Bazley's bounds for a two-electron quantum dot

Two electrons in ℝ² have H = ½(p₁² + p₂² + r₁² + r₂²) + V in oscillator units, with V = 5/r at distance r. In effective atomic units that is ω = 1/25. E is the second level with relative angular momentum 5 (a triplet) and an unexcited centre of mass.

Bounds are rounded outwards (lower ones down, upper ones up). Gaps and other percentages come from the printed numbers.

Write the state as f(r) times the free r⁵ exp(−r²/4). On f, H = 7 + K + V, and means ⟨…⟩ have the weight r¹¹ exp(−r²/2). Here Krᵏ = k rᵏ − k(k + 10) rᵏ⁻², so Kr² = −24 + 2r² and Kr⁴ = −56r² + 4r⁴. ⟨Krᵏ⟩ = 0 and ⟨r⟩ = μ = (693/256)√(π/2) ≈ 3.392761 give ⟨r⁻¹⟩ = (1/11)μ, ⟨r²⟩ = 12, ⟨r³⟩ = 13μ, ⟨r⁴⟩ = 168, ⟨r⁵⟩ = 195μ, ⟨r⁶⟩ = 2688, ⟨r⁷⟩ = 3315μ, ⟨r⁸⟩ = 48384 and ⟨r⁹⟩ = 62985μ.

K has eigenfunctions f₀ = 1, f₁ = 1 − (1/12)r² and f₂ = 1 − (1/6)r² + (1/168)r⁴, at 0, 2 and 4, and ⟨f₁²⟩ = ⟨1 − (1/6)r² + (1/144)r⁴⟩ = 1 − 2 + 7/6 = 1/6 and ⟨f₂²⟩ = ⟨1 − (1/3)r² + (5/126)r⁴ − (1/504)r⁶ + (1/28224)r⁸⟩ = 1 − 4 + 20/3 − 16/3 + 12/7 = 1/21. If P projects on the first n, Schwarz's inequality gives Bazley's V ≥ P(PV⁻¹P)⁻¹P. K plus this smaller operator is an n × n matrix with all other levels untouched, so its levels are lower bounds. V⁻¹ = r/5 needs
⟨f₀|r|f₀⟩ = ⟨r⟩ = μ
⟨f₀|r|f₁⟩ = ⟨r − (1/12)r³⟩ = μ − (13/12)μ = −(1/12)μ
⟨f₁|r|f₁⟩ = ⟨r − (1/6)r³ + (1/144)r⁵⟩ = μ − (13/6)μ + (65/48)μ = (3/16)μ
⟨f₀|r|f₂⟩ = ⟨r − (1/6)r³ + (1/168)r⁵⟩ = μ − (13/6)μ + (65/56)μ = −(1/168)μ
⟨f₁|r|f₂⟩ = ⟨r − (1/4)r³ + (5/252)r⁵ − (1/2016)r⁷⟩ = μ − (13/4)μ + (325/84)μ − (1105/672)μ = −(17/672)μ
⟨f₂|r|f₂⟩ = ⟨r − (1/3)r³ + (5/126)r⁵ − (1/504)r⁷ + (1/28224)r⁹⟩ = μ − (13/3)μ + (325/42)μ − (1105/168)μ + (20995/9408)μ = (185/3136)μ.
Normalized, V⁻¹ ≈ [[0.6786, −0.1385, −0.01851], [−0.1385, 0.7634, −0.1927], [−0.01851, −0.1927, 0.8406]], which is inverted before rounding.
For n = 2, inverting and adding K gives [[1.5304, 0.2777], [0.2777, 3.3604]], with second eigenvalue 2.4454 + √(0.915² + 0.2777²) ≈ 3.402 < 4, so E − 7 ≥ 3.401.
For n = 3, inverting and adding K gives [[1.539, 0.305, 0.104], [0.305, 3.451, 0.339], [0.104, 0.339, 5.270]], with second eigenvalue 3.432 < 6, so E − 7 ≥ 3.431.

From above, ⟨1/r − (1/12)r⟩ = (1/11)μ − (1/12)μ = (1/132)μ and ⟨1/r − (1/6)r + (1/144)r³⟩ = (1/11)μ − (1/6)μ + (13/144)μ = (23/1584)μ give the Ritz matrix [[1.542, 0.315], [0.315, 3.478]], with second eigenvalue 2.51 + √(0.968² + 0.315²) ≈ 3.528. Here are the bounds on E − 7, with gaps relative to V's shift of this level, about 1.44.
n | lower | upper | gap
2 | 3.401 | 3.528 | 8.8%
3 | 3.4315 | 3.4397 | 0.57%
4 | 3.4351 | 3.4373 | 0.15%
8 | 3.436626 | 3.436713 | 0.0060%
16 | 3.4366974 | 3.4367005 | 0.00022%
32 | 3.436700108 | 3.436700193 | 5.9×10⁻⁶%
The last step divides the gap by 0.00022/(5.9×10⁻⁶) ≈ 37 ≈ 2^5.2, and 93% of the rest is the lower bound's, measured from the middle of the final enclosure. Even functions miss the cusp f′(0)/f(0) = 5/11. Inner projections and Rayleigh–Ritz on 6 powers of r, odd ones included (20 ms), give 3.43670018706 ≤ E − 7 ≤ 3.43670018749. Altogether 10.43670018706 ≤ E ≤ 10.43670018749.